Seven quantum particles joined as a network of 13 bonds: bounds from springs

Seven distinguishable particles of mass 1, except that numbers 2 and 3 have mass 10, move in the two-dimensional continuum at zero total momentum. They are bonded along 12, 13, 14, 15, 16, 17, 23, 24, 25, 36, 37, 46, 57, and H = Σpᵢ²/2mᵢ + Σ_bonds v(r), with ħ = 1. Bound the ground-state energy E for v = −1/r and v = r⁶.

Bounds are rounded outwards (lower ones down, upper ones up), and the constants in their formulas in the safe direction. Percentages come from the printed numbers.

If the kinetic energy is at least Σap², with each p conjugate to its bond, then E is at least the sum of the lowest levels e(a) of ap² + v. The naive split divides each particle's 1/2m equally among its bonds. Any springs kr²/2 on the bonds give a split that wastes nothing: if their ground state has ⟨r²⟩ = D on a bond, then a = kD²/2 and p = Σₗ⟨rₗ·r⟩pₗ/⟨r²⟩ (optimized Hall–Post). In the tables D, a and e are rounded down in turn, and sums count each bond of a row. For k = 1 the normal modes' z = ω² solve (z − 2)(z − 4)(10z² − 45z + 18)(10z² − 83z + 100) = 0, and are 0.444, 1.46, 2, 4, 4.06, 6.84, so Σω = ΣD ≈ 9.92.
bonds | naive a | D | a
12, 13 | 1/12 + 1/80 = 23/240 | 0.5555 | 0.1542
14, 15, 16, 17 | 1/12 + 1/6 = 1/4 | 0.9117 | 0.4155
23 | 1/80 + 1/80 = 1/40 | 0.2971 | 0.0441
24, 25, 36, 37 | 1/80 + 1/6 = 43/240 | 0.7097 | 0.2518
46, 57 | 1/6 + 1/6 = 1/3 | 1.0121 | 0.5121

For v = −1/r, scaling gives e(a) = −1/a. The best springs obey k ∝ 1/D^(3/2), solved by iteration (0.07 s) and rounded.
bond | naive e | e at k = 1 | tuned k | D | a | e
12 (×2) | −10.435 | −6.486 | 0.089 | 2.1634 | 0.2082 | −4.804
14 (×4) | −4.000 | −2.407 | 0.024 | 5.1911 | 0.3233 | −3.094
23 | −40.000 | −22.676 | 1 | 0.4318 | 0.0932 | −10.730
24 (×4) | −5.582 | −3.972 | 0.037 | 3.9048 | 0.2820 | −3.547
46 (×2) | −3.000 | −1.953 | 0.017 | 6.5072 | 0.3599 | −2.779
Summing over bonds gives E ≥ −105.198 (naive), −65.070 (k = 1) and −52.460 (tuned k). Parabolas α + 154 kr²/2 that touch v lie above it, so envelope theory gives Σα + Σω ≤ −39.347 + 2.115 × √154, and E ≤ −13.100. A Gaussian with variances sD has ⟨H⟩ ≤ 0.52863/s − 9.3312/√s, so E ≤ −41.177 at s = 0.0128. Write it as exp(−ρ²/4s). Any function of this hyperradius ρ sees at most −0.17621∇² − 30.253/ρ in 12 dimensions, the operator that reproduces those terms, so E ≤ −42.926.
Thus −52.460 ≤ E ≤ −42.926. Relative to the best upper bound, the three splits fall short by 145%, 52% and 22%, and the envelope misses by 69%. Tuning the springs closes 57% of the gap left at k = 1.

For v = r⁶, scaling gives e(a) ≥ 2.60938 a^(3/4). The best springs obey k ∝ D², solved by iteration (0.06 s) and rounded.
bond | naive e | e at k = 1 | tuned k | D | a | e
12 (×2) | 0.449 | 0.6420 | 0.45 | 0.7184 | 0.1161 | 0.5189
14 (×4) | 0.922 | 1.3504 | 0.89 | 1.0156 | 0.4589 | 1.4548
23 | 0.164 | 0.2511 | 0.19 | 0.4622 | 0.0202 | 0.1398
24 (×4) | 0.718 | 0.9275 | 0.63 | 0.8503 | 0.2277 | 0.8601
46 (×2) | 1.144 | 1.5796 | 1 | 1.0769 | 0.5798 | 1.7337
Summing over bonds gives E ≥ 9.910 (naive), 13.8059 (k = 1) and 13.9046 (tuned k). Parabolas α + 2.63 kr²/2 that touch v lie below it, so envelope theory gives Σα + Σω ≥ −4.670 + 8.646 × √2.63, and E ≥ 9.351. A Gaussian with variances sD has ⟨H⟩ ≤ 2.1617/s + 479.45 s³, so E ≤ 14.639 at s = 0.197. Functions of its hyperradius see at most −0.72057∇² + 0.17837 ρ⁶ in 12 dimensions, so E ≤ 14.392.
Thus 13.9046 ≤ E ≤ 14.392. Relative to the best upper bound, the three splits fall short by 31%, 4.1% and 3.4%, and the envelope misses by 35%. Tuning the springs closes 17% of the gap left at k = 1.